One qubit and two modes with anisotropic and longitudinal coupling

With Pauli matrices X, Y, Z and untruncated oscillators a and b, in units of a's quantum,
H = a†a + 1.5b†b + [(0.8X − 0.4iY)a† + h.c.] + 0.5Z(b + b†).
Bound the ground energy E from below, by sums of squares and by constraints on the ground state's moments.

Bounds are rounded outwards (lower ones down, upper ones up). Gaps and percentages come from the printed numbers, unless stated otherwise.

H is real and commutes with Z(−1)^(a†a). A Ritz state with up to 8 quanta gives E ≤ −0.93455522, which is S ≈ 0.935 below the uncoupled level at 0. Dropping the squares A†A with A = 0.8X − 0.4iY + a and 1.5A†A with A = (1/3)Z + b leaves −29/30 − 0.64Z, so E ≥ −1.6067, a gap of 0.72 S.

Any other squares A†A may be dropped too, if what remains acts on the qubit alone. Letting A combine a, a†, b, b† and qubit operators of the same symmetry gives −1.2076, closing 59% of that gap. Further terms in A, the best pair first, with the runners-up in brackets:
Za and Za†: −1.0428, 84% closed (in their place, the pair with iYb would reach about −1.1139 and that with iYa −1.1139).
Xb and Xb†: −0.9486, 98% closed (in their place, the pair with iYb would reach about −0.9486 and that with iYa −0.9794).

Pruned and rounded, such a certificate is H = R + Σ Qᵢⱼvᵢ†vⱼ, with Q positive semidefinite and given by its lower triangle:
v = (X, iY, a, a†, Za, Za†, Xb, Xb†),
Q = [0.03; 0.07, 0.78; 0.01, −0.27, 0.29; 0.01, 0.21, −0.12, 0.08; 0.09, 0.56, −0.07, 0.12, 0.55; 0.01, 0.22, −0.12, 0.07, 0.12, 0.08; 0.01, −0.35, 0.04, −0.06, −0.04, −0.11, 1.46; −0.01, −0.15, 0.06, −0.04, −0.11, −0.04, 0, 0.04].
Expanding reproduces H's terms with oscillators, for example:
Xa: 0.01 + 0.01 + 0.56 + 0.22 = 0.8
iYa: −0.09 + 0.01 + 0.27 + 0.21 = 0.4
Zb: 0.35 + 0.15 = 0.5
a†a: 0.29 + 0.08 + 0.55 + 0.08 = 1
b†b: 1.46 + 0.04 = 1.5
b: 0.01 − 0.01 = 0
a²: −0.12 + 0.12 = 0
Za²: −0.12 + 0.12 = 0
Za†a: −2·0.07 + 2·0.07 = 0
Xab: 0.06 − 0.06 = 0
What remains is R = −1.01, so E ≥ −1.01. This short version closes 89% of the first gap.

Allowing every A that is linear in the oscillators is the same as minimizing ⟨H⟩ over moments of degree 2 with all ⟨A†A⟩ ≥ 0, and gives −0.9483. An eigenstate also has ⟨[H, O]⟩ = 0, which that optimum violates. For example, with shares from unrounded bounds:
[H, Xa] = −0.8 − 0.4Z − Xa + 0.8(Za² − Za†a) + i(Yab + Yb†a) has the mean 0.10. Imposed alone, it closes 24% of what is left.
[H, iYa] = −0.4 − 0.8Z − iYa − 1.6(Za² + Za†a) + Xab + Xb†a has the mean −0.096. Imposed alone, it closes 6.0% of what is left.
[H, Zb] = −0.5 − 1.5Zb − 0.8(Xab − Xa†b) − 1.6i(Yab + Ya†b) has the mean 0.017. Imposed alone, it closes under 1% of what is left.
A ground state has ⟨O†[H, O]⟩ ≥ 0 as well, since O cannot lower its energy. The cases that limit the fourth moments are
O = a²: ⟨1.6Xa†²a − 0.8iYa†²a + 2a†²a²⟩ ≤ 0.
O = ab: ⟨0.5Za†b†a + 0.8Xa†b†b − 0.4iYa†b†b + 2.5a†b†ab⟩ ≤ 0.
O = b²: ⟨Zb†²b + 3b†²b²⟩ ≤ 0.

In the table O runs over the products whose commutator fits the degree, and ⟨Oᵢ†[H, Oⱼ]⟩ is a positive matrix.
constraints | moments | lower bound | gap/S | time
degree 2: squares | 17 | −0.9483 | 0.015 | 10 ms
and [H, O] | 17 | −0.9435 | 0.0096 | 10 ms
and O†[H, O] | 17 | −0.9435 | 0.0096 | 10 ms
degree 4: squares alone | 75 | −0.9483 | 0.015 | 30 ms
and O†[H, O] for O = a², ab, b² | 75 | −0.93480 | 2.6e-4 | 30 ms
and [H, O] | 75 | −0.93469 | 1.4e-4 | 30 ms
and O†[H, O] | 75 | −0.93455546 | 2.6e-7 | 70 ms
Squares of degree 4 alone gain nothing, as their quartic terms cannot cancel. The solver's residuals are bounded with the ground state's ‖aᵏψ‖ ≤ 1.2ᵏ and ‖bᵏψ‖ ≤ (1/3)ᵏ, which follow from taking those powers for O. Maximizing ⟨H⟩ under the last row's constraints gives E ≤ −0.93433 with no trial state.

With ⟨H⟩ held below the Ritz bound, the sixth row encloses these moments of the equal mixture of ground states:
moment | first row's optimum (uncertified) | proved
⟨Xa⟩ | −0.653 | [−0.6067, −0.6062]
⟨iYa⟩ | −0.311 | [−0.3204, −0.3200]
⟨Zb⟩ | −0.152 | [−0.1523, −0.1520]
⟨a²⟩ | 0.398 | [0.3568, 0.3573]
⟨a†a⟩ | 0.454 | [0.3997, 0.4002]
⟨b†b⟩ | 0.030 | [0.0293, 0.0296]